Jaynes–Cummings–Hubbard model on the diamond lattice at filling 1/2

Each site of the infinite diamond lattice holds any number of photons a, and one two-level atom with lowering operator σ, so that n = a†a + σ†σ counts excitations. A site has 4 neighbours.
H = −Σ_⟨ij⟩ K_ij + Σ u_i, with K_ij = a_i†a_j + h.c. and u = −8(a†σ + σ†a).
Bound e, the lowest energy per site at mean density ⟨n⟩ = 1/2.

Bounds and percentage ranges are rounded outwards (lower ends down, upper ends up). Gaps and other percentages come from the printed numbers.

Anderson's bound writes H as a sum of overlapping cluster Hamiltonians h, each at least its lowest level. A chemical potential handles the density: replacing u by v = u + 9.1n shifts e by 4.55. Each h conserves N = Σ n, so small N can be diagonalized (levels at or near the minimum are rounded down, to certified floors). For the tail of large N, h is bounded by a sum of one-site floors, since ±K_ij ≤ n_i + n_j, and a tangent to the lower polariton, −8√n, gives u ≥ −9/2 − (32/9)n.
A bond has h = −K₁₂ + ¼(v₁ + v₂). On |σ, σ⟩, |a, σ⟩, |a, a⟩, |aσ, 0⟩, |a², 0⟩ (symmetrized) it is [4.55, −2√2, 0, 0, 0; −2√2, 4.55, −2√2, −1, 0; 0, −2√2, 4.55, 0, −2; 0, −1, 0, 4.55, −2√2; 0, 0, −2, −2√2, 4.55]. For N = 0…5 the lowest levels are 0, −0.2866, −0.282, 0.058, 0.555, 1.149. For whole n the floor is (139/360)n − 1.125 ≥ 0.38n − 1.125 on each end, so h ≥ 0.38N − 2.25, which is at least 0.03 from N = 6 on. So e ≥ −4.55 + 2 × (−0.2866) ≥ −5.124.

For the star of bonds around a site, let h be 0.51u + 4.84n at the centre, plus the mean of 0.49u + 4.62n − 2K over its 4 neighbours. For N = 0…6 the lowest levels are 0, −0.166, −0.241, −0.2417, −0.169, −0.015, 0.219, and none is below 0.515 from there to N = 20. For whole n the floor is (77/75)n − 2.295 ≥ 0.21n − 2.295 on the centre and (79/360)n − 0.55125 ≥ 0.21n − 0.55125 on each of 4 tips, so h ≥ 0.21N − 4.5, which is at least −0.09 from N = 21 on. The stars add up to H with u replaced by u + 9.46n, so e ≥ −4.73 − 0.2417 ≥ −4.972.

Trial states bound e from above. The best Gutzwiller product of one-site states that was found has probabilities P(0), P(1), … ≈ 0.552, 0.399, 0.046, 0.003, <0.001, … with |⟨a⟩| = 0.55 and |⟨σ⟩| = 0.37. From its unrounded amplitudes, on-site energy −3.67 and hopping −1.229 give e ≤ −4.899. Products of clusters of 2 sites, holding 1/4 of the bonds, give −4.902. Those of 3 sites, holding 1/3 of the bonds, give −4.903.

In the table, a cluster's bonds first have equal weights within a class, each with its share of its ends. Then each u, n and bond gets its own weight. The chemical potential is optimized for every entry. Sectors up to the listed N are certified one by one, on symmetric states, which hold the lowest level by Perron–Frobenius. Gaps from the reweighted bounds to −4.903 are relative to T = 1.23, the size of the hopping energy in the cluster product.
clusters | sites | N ≤ | states in the largest sector | e ≥ (equal) | e ≥ (reweighted) | gap | seconds
bonds | 2 | 18 | 37 | −5.124 | −5.124 | 18% | 0.09
pairs of adjacent bonds | 3 | 10 | 211 | −5.013 | −5.013 | 8.9% | 0.3
stars | 5 | 19 | 9860 | −4.972 | −4.972 | 5.6% | 3

For the stars, leaving the weights of n or of u unoptimized gives −4.972 or −4.972. With all weights free, also making equivalent sites agree on every P(n) up to n = 4 adds nothing visible. At the reweighted optimum (−4.972) the 5-site cluster has N = 2 and 3 with weights 0.50 and 0.50, and P(n) ≈ 0.536, 0.428, 0.035, 0.001, <0.001, … on a site of degree 4, against 0.551, 0.402, 0.045, 0.002, <0.001, … in the cluster product. Thus −4.972 ≤ e ≤ −4.903, and the Gutzwiller bound is too high by 0.32% to 6.0% of T.

With the hopping scaled by s, using reweighted pairs of adjacent bonds:
s | e ≥ | Gutzwiller e ≤
1/4 | −4.201 | −4.149
1/2 | −4.442 | −4.352
3/4 | −4.715 | −4.607
5/4 | −5.331 | −5.219
3/2 | −5.667 | −5.559
2 | −6.380 | −6.286
As e is concave in s, the true hopping energy at s = 1 is at least (−6.38 + 4.903)/1 = −1.477 and at most (−4.903 + 4.201)/0.75 = −0.936.